Ising model on the NbO net, with J₁, J₂, J₄, J₄′ and J₅

The infinite NbO net consists of the integer points (x, y, z) with one or two odd coordinates, with metric R² = x² + y² + z². Each site has a spin σ = ±1, and H = Σ J σᵢσⱼ, counting each pair once, with couplings labelled by symmetry class.

class | R² | example | pairs per site
1 | 1 | (1,0,0) to (1,1,0) | 2
2 | 2 | (1,0,0) to (0,1,0) | 4
4 | 4 | (0,1,0) to (2,1,0), a site at its midpoint | 2
4′ | 4 | (−1,0,0) to (1,0,0), no site at its midpoint | 1
5 | 5 | (−1,0,0) to (1,1,0) | 8

Bound the ground-state energy per site, E₀, for (J₁, J₂, J₄, J₄′, J₅) = (6, 3, −1, 1, 1), (6, 5, 7, 1, 2), (10, 7, 11, −3, −2), (4, 3, 1, 1, 1) and (4, −1, −1, 1, −1).

With spatial averages C = ⟨σᵢσⱼ⟩, the energy per site is E = 2J₁C₁ + 4J₂C₂ + 2J₄C₄ + J₄′C₄′ + 8J₅C₅. An inequality that holds in every state of a small cluster can be averaged over all the cluster's symmetry images. That makes it a linear constraint on these moments in any configuration, periodic or not. Below, a, b, c, … are the values on a cluster's sites, in order, and brackets give the classes of their pairs. Each step adds a constraint that the last optimum violates, and minimizes E again. The steps were picked from a wider search, with the final certificate known.

For (6, 3, −1, 1, 1), E = 12C₁ + 12C₂ − 2C₄ + C₄′ + 8C₅. Term by term, E ≥ −35 at the moments (C₁, C₂, C₄, C₄′, C₅) = (−1, −1, 1, −1, −1).
On the right triangle a (1,0,0), b (0,1,0), c (1,1,0) [ac, bc in class 1; ab in 2], ⟨(a+b+c)²⟩ = 3 + 4C₁ + 2C₂ ≥ 1, as the sum is odd, so L₁ = 1 + 2C₁ + C₂ ≥ 0. It was −2 at the last optimum; now linear programming gives E ≥ −23 at (0, −1, 1, −1, −1).
On the triangle a (0,1,0), b (0,0,1), c (2,1,1) [ab in 2; ac, bc in 5], (a+b+c)² ≥ 1 gives L₂ = 1 + C₂ + 2C₅ ≥ 0. It was −2; now E ≥ −15 at (0, −1, 1, −1, 0).
On (−1,0,0), (1,0,0), (0,1,0) [ac, bc in 2; ab in 4′], (a+b+c)² ≥ 1 gives L₃ = 1 + 2C₂ + C₄′ ≥ 0. It was −2; now E ≥ −13 at (−1/2, 0, 1, −1, −1/2).
On a (0,−1,0), b (−1,0,0), c (1,0,0), d (0,1,0), e (1,1,0) [ce, de in 1; ab, ac, bd, cd in 2; ad, bc in 4′; ae, be in 5], ⟨(a+b+c+d+e)²⟩ = 5 + 4C₁ + 8C₂ + 4C₄′ + 4C₅ ≥ 1, so L₄ = 1 + C₁ + 2C₂ + C₄′ + C₅ ≥ 0. It was −1, but (0, −1, 1, 1, 0) still reaches −13.
On (1,0,0), (0,1,0), (0,0,1) [all pairs in class 2], (a+b+c)² ≥ 1 gives L₅ = 1 + 3C₂ ≥ 0. It was −2; now E ≥ −37/3 at (−1/3, −1/3, 1, 1/3, −1/3).
The certificate is E + 37/3 = (11/2)L₁ + (7/2)L₂ + L₄ + (1/3)L₅ + 2(1 − C₄), in which no term is negative. From above, a search of periodic cells suggests σ = −1 only at (1,0,0), (1,1,0), (0,0,1), (0,1,1), (1,0,2), (0,1,3), with periods (2,0,0), (0,2,0), (0,0,4) (12-site cell). Per cell 16 of 24, 32 of 48, 0 of 24, 4 of 12 and 64 of 96 pairs are antiparallel, which matches the optimum, so E₀ = −37/3.
Relative to the ordering energy (a uniformly random configuration’s energy minus this one’s), 37/3, the gap went 184%, 86%, 22%, 5.4%, 5.4%, 0, and dropping one constraint reopens it to 59% (L₁), 38% (L₂), 5.4% (L₄) or 5.4% (L₅). For general couplings the multipliers are (2J₁ − J₄′)/2 on L₁, (8J₅ − J₄′)/2 on L₂, J₄′ on L₄, (4J₂ − J₁ − J₄′ − 4J₅)/3 on L₅ and −2J₄ on (1 − C₄). Varying J₄′ alone, the proof holds for 0 ≤ J₄′ ≤ 2. Below 0 the structure is beaten by σ = −1 only where y + z ≡ 0 mod 2 (3-site cell), with moments (−1/3, −1/3, 1, 1, −1/3).

For (6, 5, 7, 1, 2), E = 12C₁ + 20C₂ + 14C₄ + C₄′ + 16C₅. With L₁ to L₅, E ≥ −89/3 at (−1/3, −1/3, −1, 1/3, −1/3).
On (1,0,0), (0,1,0), (2,1,0) [ab, ac in 2; bc in 4], (a+b+c)² ≥ 1 gives L₆ = 1 + 2C₂ + C₄ ≥ 0. It was −2/3; now E ≥ −28 at (−1/2, 0, −1, 0, −1/2).
On (0,1,0), (1,1,0), (2,1,0) [ab, bc in 1; ac in 4], (a+b+c)² ≥ 1 gives L₇ = 1 + 2C₁ + C₄ ≥ 0. It was −1; now E ≥ −45/2 at (0, 0, −1, −1/2, −1/2).
On (1,0,0), (−1,1,0), (1,2,0) [ac in 4; ab, bc in 5], (a+b+c)² ≥ 1 gives L₈ = 1 + C₄ + 2C₅ ≥ 0. It was −1; now E ≥ −61/3 at (−1/3, −1/3, −1/3, 1/3, −1/3).
On a (1,0,0), b (0,1,0), c (2,1,0), d (1,2,0), e (1,1,2) [ab, ac, bd, cd in 2; ad, bc in 4; ae, be, ce, de in 5], ⟨(a+b+c+d+e)²⟩ = 5 + 8C₂ + 4C₄ + 8C₅ ≥ 1, so L₉ = 1 + 2C₂ + C₄ + 2C₅ ≥ 0. It was −2/3; now E ≥ −46/3 at (−1/3, −1/3, −1/3, 0, 0).
On a (0,−1,0), b (−1,0,0), c (1,0,0), d (0,1,0), e (0,0,1) [ab, ac, ae, bd, be, cd, ce, de in 2; ad, bc in 4′], ⟨(a+b+c+d+e)²⟩ = 5 + 16C₂ + 4C₄′ ≥ 1, so L₁₀ = 1 + 4C₂ + C₄′ ≥ 0. It was −1/3; now E ≥ −15 at (−3/8, −1/4, −1/4, 0, −1/8).
The certificate is E + 15 = 6L₇ + 8L₉ + L₁₀. Take σ = −1 only at (1,0,0), (0,1,0), (0,0,1), (0,1,1), (1,1,2), (1,0,3), with periods (2,2,0), (2,0,2), (0,2,2) (12-site cell). Per cell 12 of 24, 24 of 48, 24 of 24, 12 of 12 and 48 of 96 pairs are antiparallel, and the moments are (0, 0, −1, −1, 0), so E₀ = −15.
Relative to the ordering energy, 15, the gap went 98%, 87%, 50%, 36%, 2.2%, 0, and dropping one constraint reopens it to 37% (L₇), 36% (L₉) or 2.2% (L₁₀). The simpler choice of σ = −1 only at (1,0,0), (0,1,0), (0,1,1), with periods (1,1,1), (1,−1,1), (2,0,−2) (6-site cell) has moments (−1/3, −1/3, 1/3, 1, −1/3), so the certificate's nonzero terms are L₇ = 2/3 and L₁₀ = 2/3, and it lies 6·(2/3) + 2/3 = 14/3 above the lower bound.

For (10, 7, 11, −3, −2), E = 20C₁ + 28C₂ + 22C₄ − 3C₄′ − 16C₅. With L₁ to L₁₀, E ≥ −127/3 at (−1/3, −1/3, −1/3, 1, 1).
On the sites of L₈, (a−b+c)² ≥ 1 gives L₁₁ = 1 + C₄ − 2C₅ ≥ 0. It was −4/3; now E ≥ −95/3 at (−1/3, −1/3, −1/3, 1, 1/3).
On (−1,0,0), (1,0,0), (1,1,0) [bc in 1; ab in 4′; ac in 5], (b+c−a)² ≥ 1 gives L₁₂ = 1 + C₁ − C₄′ − C₅ ≥ 0. It was −2/3; now E ≥ −89/3 at (−1/3, −1/3, −1/3, 1/3, 1/3).
On the centred square a (1,0,0), b (0,1,0), c (1,1,0), d (2,1,0), e (1,2,0) [ac, bc, cd, ce in 1; ab, ad, be, de in 2; ae, bd in 4], ⟨(a+b+c+d+e)²⟩ = 5 + 8C₁ + 8C₂ + 4C₄ ≥ 1, so L₁₃ = 1 + 2C₁ + 2C₂ + C₄ ≥ 0. It was −2/3; now E ≥ −25 at (0, 0, −1, 1, 0).
The certificate is E + 25 = 4L₆ + 8L₁₁ + 10L₁₃ + 3(1 − C₄′). Take σ = −1 only at (1,0,0), (0,1,0), (1,1,0), (0,0,1), (1,0,1), (0,1,1), with periods (1,1,1), (−1,3,−1), (−1,−1,3) (12-site cell). Per cell 12 of 24, 24 of 48, 24 of 24, 0 of 12 and 48 of 96 pairs are antiparallel, which matches the optimum, so E₀ = −25.
Relative to the ordering energy, 25, the gap went 69%, 27%, 19%, 0, and dropping one constraint reopens it to 5.3% (L₆), 52% (L₁₁) or 19% (L₁₃). For general couplings the multipliers are 4J₂ − J₁ − 2J₄ − 4J₅ on L₆, 2J₄ − 2J₂ on L₁₁, 4J₂ − 4J₄ − 8J₅ on L₁₂, J₁ − 2J₂ + 2J₄ + 4J₅ on L₁₃ and 4J₄ + 8J₅ − 4J₂ − J₄′ on (1 − C₄′). Varying J₄′ alone, the proof holds for J₄′ ≤ 0. Above 0 the structure is beaten by σ = −1 only at (1,0,0), (0,1,0), (0,0,1), (0,1,1), (1,1,2), (1,0,3), with periods (2,2,0), (2,0,2), (0,2,2) (12-site cell), with moments (0, 0, −1, −1, 0).

For (4, 3, 1, 1, 1), E = 8C₁ + 12C₂ + 2C₄ + C₄′ + 8C₅. With L₁ to L₁₃, E ≥ −25/3 at (−1/3, −1/3, 1/3, 1/3, −1/3).
The certificate is E + 25/3 = (7/2)L₁ + (3/2)L₂ + L₄ + (1/3)L₅ + 2L₉. Take σ = −1 only at (0,1,0), (1,1,0), (0,0,1), (1,0,1), (0,1,2), (1,0,3), with periods (2,2,0), (2,0,2), (0,2,2) (12-site cell). Per cell 16 of 24, 32 of 48, 8 of 24, 4 of 12 and 64 of 96 pairs are antiparallel, which matches the optimum, so E₀ = −25/3.
Relative to the ordering energy, 25/3, dropping one constraint reopens the gap to 14% (L₁), 14% (L₂) or 8.0% (L₄). Dropping just L₅ or L₉ costs nothing. As C₁ = −1/3 + (1/2)L₁ − (1/6)L₅, any configuration within ε of E₀ has −1/3 − (1/2)ε ≤ C₁ ≤ −1/3 + (1/7)ε.

For (4, −1, −1, 1, −1), E = 8C₁ − 4C₂ − 2C₄ + C₄′ − 8C₅. With L₁ to L₁₃, E ≥ −23 at (−1, 1, 1, −1, 1).
On (−1,0,0), (0,1,0), (1,1,0) [bc in 1; ab in 2; ac in 5], (b+c−a)² ≥ 1 gives L₁₄ = 1 + C₁ − C₂ − C₅ ≥ 0. It was −2; now E ≥ −11 at (−1/2, 0, 1, −1, 1/2).
On (1,0,0), (1,2,0), (1,0,1) [ac in 1; ab in 4; bc in 5], (a−b+c)² ≥ 1 gives L₁₅ = 1 + C₁ − C₄ − C₅ ≥ 0. It was −1; now E ≥ −9 at (−1/2, 0, 0, −1, 1/2).
The certificate is E + 9 = (1/2)L₁₀ + 6L₁₄ + 2L₁₅ + (1/2)(1 + C₄′). Take σ = −1 only at (3,0,0), (0,1,0), (2,1,0), (1,2,0), (1,3,0), (0,0,1), (1,0,1), (2,1,1), (0,2,1), (1,1,2), (1,0,3), (0,1,3), with periods (2,2,2), (2,−2,2), (−2,2,2) (24-site cell). Per cell 36 of 48, 48 of 96, 24 of 48, 24 of 24 and 48 of 192 pairs are antiparallel, which matches the optimum, so E₀ = −9.
Relative to the ordering energy, 9, the gap went 156%, 22%, 0, and dropping one constraint reopens it to 44% (L₁₄) or 22% (L₁₅). Dropping just L₁₀ costs nothing. For general couplings the multipliers are J₁ + 4J₅ on L₁, (4J₂ + 2J₄ − J₁ − 12J₅)/4 on L₁₀, 2J₄ − 8J₅ on L₁₄, −2J₄ on L₁₅ and (J₁ − 4J₂ − 2J₄ + 4J₄′ + 12J₅)/4 on (1 + C₄′). Varying J₅ alone, the proof holds for −1 ≤ J₅ ≤ −5/6.

The searches whose results were kept took 0.03 s, with candidate clusters and inequalities already listed.